Density-matrix bounds for phosphine (PH₃) as the P–H1 bond stretches, (8e, 7o)

The model geometry is C3v, with these bond lengths in Å: each P–H 1.43. Angle: H1–P–H2 93°. From there P–H1 is set to r = 1.2, 1.43, 1.7, 2.1, 2.4, 2.9 and 3.6 Å, the pieces moving rigidly. At each point H is the Coulomb Hamiltonian of 8 electrons in the 7 natural orbitals of a ¹A′ CASSCF/cc-pVDZ solution, with 5 inner orbitals (4 a′, 1 a″) kept full. This finite model is defined by its integrals in double precision, and its lower bounds say nothing about the continuum.

Orbitals at 1.43 Å (Cs labels; main atomic weights):
1 (a′): on P; P 3s 74%, H 1s 13%
2 (a′): σ(P–H); P 3p 69%, H 1s 30%
3 (a′): σ(P–H1); P 3p 46%, H1 1s 35%
4 (a″): σ(P–H2, P–H3); H2/H3 1s 53%, P 3p 46%
5 (a′): σ*(P–H1); P 3p 53%, H1 1s 30%
6 (a″): σ*(P–H2, P–H3); P 3p 53%, H2/H3 1s 46%
7 (a′): σ*(P–H); H 1s 51%, P 3p 24%

E(r) is H's lowest singlet eigenvalue, in millihartree (mEh) from −342.469 hartree. The correlation energy will mean its depth below the restricted Hartree–Fock solution of H that is reached from Φ, the closed-shell determinant of these orbitals with most weight in that state. How do the lower bounds hold up along this path, and do MP2 or coupled cluster fall below them?

Energy bounds are rounded outwards (lower ones down, upper ones up), and MP2, CCSD and CCSD(T) energies towards E. The bounds' gaps, and the percentages that follow, come from the printed numbers.

⟨H⟩ is linear in the one- and two-electron density matrices (the moments), so its minimum under conditions that every state obeys is a lower bound, here certified in interval arithmetic. The minimizing moments are called the optimum. With annihilators a, occupations n = a†a and their total N, ⟨B†B⟩ ≥ 0 for any linear combination B of monomials aa (D), a†a† (Q) or a†a (G). For aaa (T1) or a†aa (T2), the three-electron terms cancel in ⟨B†B + BB†⟩ ≥ 0. The moments are spin-invariant, and obey the sum rules ⟨X(N − 8)⟩ = ⟨XS_z⟩ = 0 for X = 1 or a†a.

Full CI gives the trial state Ψ (¹A′), which is numerically exact, so the gaps below are the lower bounds' own slack.
r | natural occupations | weight of Φ | correlation energy | E ≤
1.2 Å | 1.99 1.99 1.98 1.97 0.03 0.03 0.01 | 0.96 | 47.0 | −18.384
1.43 Å | 1.99 1.98 1.97 1.97 0.03 0.03 0.02 | 0.96 | 50.9 | −51.284
1.7 Å | 1.99 1.98 1.97 1.95 0.05 0.03 0.02 | 0.95 | 58.4 | −36.482
2.1 Å | 1.99 1.98 1.97 1.86 0.14 0.03 0.02 | 0.90 | 75.1 | 5.720
2.4 Å | 1.99 1.98 1.97 1.75 0.25 0.03 0.03 | 0.85 | 93.2 | 31.486
2.9 Å | 1.99 1.98 1.97 1.49 0.51 0.03 0.03 | 0.72 | 132 | 55.187
3.6 Å | 1.99 1.98 1.97 1.20 0.80 0.03 0.03 | 0.58 | 184 | 64.537

Lower bounds, with each gap as a share of the correlation energy:
r | DQ | DQG | DQG+T1 | DQG+T1+T2
1.2 Å | −65.4 (100%) | −25.20 (15%) | −20.64 (4.8%) | −18.431 (0.10%)
1.43 Å | −95.4 (87%) | −57.74 (13%) | −53.266 (3.9%) | −51.330 (0.090%)
1.7 Å | −90.2 (92%) | −43.20 (12%) | −38.57 (3.6%) | −36.537 (0.094%)
2.1 Å | −54.6 (80%) | −1.88 (10%) | 3.20 (3.4%) | 5.648 (0.096%)
2.4 Å | −32.1 (68%) | 23.36 (8.7%) | 28.71 (3.0%) | 31.404 (0.088%)
2.9 Å | −12.3 (51%) | 46.83 (6.3%) | 52.33 (2.2%) | 55.100 (0.066%)
3.6 Å | −5.9 (38%) | 56.55 (4.3%) | 61.88 (1.4%) | 64.463 (0.040%)
mean seconds | 0.06 | 0.1 | 0.2 | 1.4

Next is the DQG optimum, uncertified. An eigenvalue is the least value of a condition's mean square over B with coefficients of norm 1 (– if above −10⁻⁵).
r | DQG gap | largest difference from Ψ's occupations | T1 eigenvalue | T2 eigenvalue | gap closed by T1
1.2 Å | 6.816 | 0.0063 | −0.0061 | −0.0079 | 67%
1.43 Å | 6.456 | 0.0061 | −0.0054 | −0.0069 | 69%
1.7 Å | 6.718 | 0.0084 | −0.0062 | −0.0080 | 69%
2.1 Å | 7.60 | 0.012 | −0.0076 | −0.011 | 67%
2.4 Å | 8.126 | 0.012 | −0.0080 | −0.011 | 66%
2.9 Å | 8.357 | 0.012 | −0.0079 | −0.011 | 66%
3.6 Å | 7.987 | 0.015 | −0.0081 | −0.011 | 67%

At 1.43 Å, Ψ has the leading weights |2222000⟩ 0.959, |2202200⟩ 0.0055, |2220020⟩ 0.0055 (digits are occupations of that point's natural orbitals, in order). The DQG optimum violates T1, for example on orbitals 1 [on P], 2 [σ(P–H)], 3 [σ(P–H1)], 5 [σ*(P–H1)] and 7 [σ*(P–H)]. Take B₁ = a₇↑a₃↑a₁↑, B₂ = a₅↑a₃↑a₂↑ and B₃ = a₇↑a₃↑a₂↑ (braces are anticommutators).
rounded mean of | Ψ | DQG
{B₁†, B₁} = n₁↑n₃↑n₇↑ + (1−n₁↑)(1−n₃↑)(1−n₇↑) = 1 − n₁↑ − n₃↑ − n₇↑ + n₁↑n₃↑ + n₁↑n₇↑ + n₃↑n₇↑ | 0.0065 | 0.0055
{B₂†, B₂} = n₂↑n₃↑n₅↑ + (1−n₂↑)(1−n₃↑)(1−n₅↑) | 0.0034 | 0.0025
{B₃†, B₃} = n₂↑n₃↑n₇↑ + (1−n₂↑)(1−n₃↑)(1−n₇↑) | 0.0039 | 0.0021
{B₁†, B₂} = [n₃↑ + (1−n₃↑)]a†₁↑a†₇↑a₅↑a₂↑ = a†₁↑a†₇↑a₅↑a₂↑ | 0.0000 | 0.0000
{B₁†, B₃} = [n₃↑n₇↑ − (1−n₃↑)(1−n₇↑)]a†₁↑a₂↑ = −(1 − n₃↑ − n₇↑)a†₁↑a₂↑ | −0.0015 | −0.0030
{B₂†, B₃} = [n₂↑n₃↑ − (1−n₂↑)(1−n₃↑)]a†₅↑a₇↑ = −(1 − n₂↑ − n₃↑)a†₅↑a₇↑ | 0.0024 | 0.0026
For B = B₁ − B₂ + 2B₃, the last column gives ⟨B†B + BB†⟩ = 0.0055 + 0.0025 + 4×0.0021 − 2×0.0000 − 4×0.0030 − 4×0.0026 = −0.0060, against 0.0099 in Ψ. Alone, this 3×3 block gives E ≥ −57.69, closing 0.8% of the gap.

That optimum also violates T2, for example on orbitals 1 [on P], 2 [σ(P–H)] and 7 [σ*(P–H)]. Take B₁ = a†₂↓a₇↑a₁↑ and B₂ = a†₁↓a₇↑a₁↑.
rounded mean of | Ψ | DQG
{B₁†, B₁} = n₁↑(1−n₂↓)n₇↑ + (1−n₁↑)n₂↓(1−n₇↑) = n₂↓ − n₁↑n₂↓ + n₁↑n₇↑ − n₂↓n₇↑ | 0.0053 | 0.0064
{B₂†, B₂} = n₁↑(1−n₁↓)n₇↑ + (1−n₁↑)n₁↓(1−n₇↑) | 0.0013 | 0.0010
{B₁†, B₂} = −[n₁↑n₇↑ − (1−n₁↑)(1−n₇↑)]a†₁↓a₂↓ = (1 − n₁↑ − n₇↑)a†₁↓a₂↓ | 0.0021 | 0.0034
In the last column the cross term's size exceeds the Cauchy–Schwarz limit √(0.0064×0.0010) = 0.0025. For B = B₁ − 2B₂, ⟨B†B + BB†⟩ = 0.0064 + 4×0.0010 − 4×0.0034 = −0.0032, against 0.0021 in Ψ. Alone, this 2×2 block gives E ≥ −57.69, closing 0.8% of the gap.

At 2.9 Å, where the DQG gap is largest in mEh, Ψ has the leading weights |2222000⟩ 0.721, |2220200⟩ 0.247, |2112011⟩ 0.0078. The DQG optimum violates T1, for example on orbitals 1 [on P], 2, 3 [σ(P–H2, P–H3)] and 7 [σ*(P–H2, P–H3)]. Take B₁ = a₇↓a₃↑a₁↑ and B₂ = a₇↓a₃↑a₂↑.
rounded mean of | Ψ | DQG
{B₁†, B₁} = n₁↑n₃↑n₇↓ + (1−n₁↑)(1−n₃↑)(1−n₇↓) = 1 − n₁↑ − n₃↑ − n₇↓ + n₁↑n₃↑ + n₁↑n₇↓ + n₃↑n₇↓ | 0.0063 | 0.0038
{B₂†, B₂} = n₂↑n₃↑n₇↓ + (1−n₂↑)(1−n₃↑)(1−n₇↓) | 0.0018 | 0.0017
{B₁†, B₂} = [n₃↑n₇↓ − (1−n₃↑)(1−n₇↓)]a†₁↑a₂↑ = −(1 − n₃↑ − n₇↓)a†₁↑a₂↑ | 0.0014 | 0.0045
In the last column the cross term's size exceeds the Cauchy–Schwarz limit √(0.0038×0.0017) = 0.0025. For B = B₁ − B₂, ⟨B†B + BB†⟩ = 0.0038 + 0.0017 − 2×0.0045 = −0.0035, against 0.0053 in Ψ. Alone, this 2×2 block gives E ≥ 47.02, closing 2.3% of the gap.

That optimum also violates T2, for example on orbitals 2, 3 [σ(P–H2, P–H3)] and 6, 7 [σ*(P–H2, P–H3)]. Take B₁ = a†₆↓a₇↑a₃↓ and B₂ = a†₆↓a₆↑a₂↓.
rounded mean of | Ψ | DQG
{B₁†, B₁} = n₃↓(1−n₆↓)n₇↑ + (1−n₃↓)n₆↓(1−n₇↑) = n₆↓ − n₃↓n₆↓ + n₃↓n₇↑ − n₆↓n₇↑ | 0.0106 | 0.0100
{B₂†, B₂} = n₂↓n₆↑(1−n₆↓) + (1−n₂↓)(1−n₆↑)n₆↓ | 0.0062 | 0.0028
{B₁†, B₂} = [(1−n₆↓) + n₆↓]a†₃↓a†₇↑a₆↑a₂↓ = a†₃↓a†₇↑a₆↑a₂↓ | 0.0068 | 0.0071
In the last column the cross term's size exceeds the Cauchy–Schwarz limit √(0.0100×0.0028) = 0.0053. For B = B₁ − 2B₂, ⟨B†B + BB†⟩ = 0.0100 + 4×0.0028 − 4×0.0071 = −0.0072, against 0.0082 in Ψ. Alone, this 2×2 block gives E ≥ 46.98, closing 1.8% of the gap.

At 3.6 Å, Ψ has the leading weights |2222000⟩ 0.583, |2220200⟩ 0.385, |2112011⟩ 0.0063. The DQG optimum violates T2, for example on orbitals 2, 3 [σ(P–H2, P–H3)] and 6, 7 [σ*(P–H2, P–H3)]. Take B₁ = a†₆↓a₇↑a₃↓ and B₂ = a†₆↓a₆↑a₂↓.
rounded mean of | Ψ | DQG
{B₁†, B₁} = n₃↓(1−n₆↓)n₇↑ + (1−n₃↓)n₆↓(1−n₇↑) = n₆↓ − n₃↓n₆↓ + n₃↓n₇↑ − n₆↓n₇↑ | 0.0107 | 0.0104
{B₂†, B₂} = n₂↓n₆↑(1−n₆↓) + (1−n₂↓)(1−n₆↑)n₆↓ | 0.0063 | 0.0026
{B₁†, B₂} = [(1−n₆↓) + n₆↓]a†₃↓a†₇↑a₆↑a₂↓ = a†₃↓a†₇↑a₆↑a₂↓ | −0.0069 | −0.0072
In the last column the cross term's size exceeds the Cauchy–Schwarz limit √(0.0104×0.0026) = 0.0052. For B = B₁ + 2B₂, ⟨B†B + BB†⟩ = 0.0104 + 4×0.0026 − 4×0.0072 = −0.0080, against 0.0083 in Ψ. Alone, this 2×2 block, the better of two tried, gives E ≥ 56.75, closing 2.5% of the gap.

MP2, CCSD (iterated from the CISD amplitudes) and CCSD(T) are floating-point values for the same H, on the restricted Hartree–Fock solution that Φ relaxes to. A value below a lower bound is marked with the first rung that shows it. A ? means that the printed bounds do not decide. Unmarked values lie above E.
r | HOMO–LUMO gap (hartree) | MP2 | CCSD | CCSD(T)
1.2 Å | 0.75 | −2.8 | −18.238 | −18.340
1.43 Å | 0.75 | −33.9 | −51.149 | −51.245
1.7 Å | 0.65 | −15.5 | −36.329 | −36.439
2.1 Å | 0.49 | 35.8 | 5.912 | 5.759
2.4 Å | 0.40 | 71.8 | 31.684 | 31.492
2.9 Å | 0.29 | 115.2 | 55.303 | 55.062 < DQG+T1+T2
3.6 Å | 0.19 | 137.1 | 64.478 ? | 64.25 < DQG+T1+T2
CCSD(T) is below this H's exact energy at 2.9 Å and 3.6 Å, at 3.6 Å by at least 64.463 − 64.25 = 0.213 mEh (0.12% of the correlation energy).

One point's lower bound and another's upper bound enclose E(3.6 Å) − E(1.43 Å), which the trial energies put at 115.821.
conditions | at least | at most | width over that
DQG | 56.55 − (−51.284) = 107.834 | 64.537 − (−57.74) = 122.277 | 12%
DQG+T1 | 61.88 − (−51.284) = 113.164 | 64.537 − (−53.266) = 117.803 | 4.0%
DQG+T1+T2 | 64.463 − (−51.284) = 115.747 | 64.537 − (−51.330) = 115.867 | 0.10%
DQG proves that 1.43 Å is the lowest of these points in this orbital space, whereas DQ cannot rule out 1.2 Å, 1.7 Å or 2.1 Å.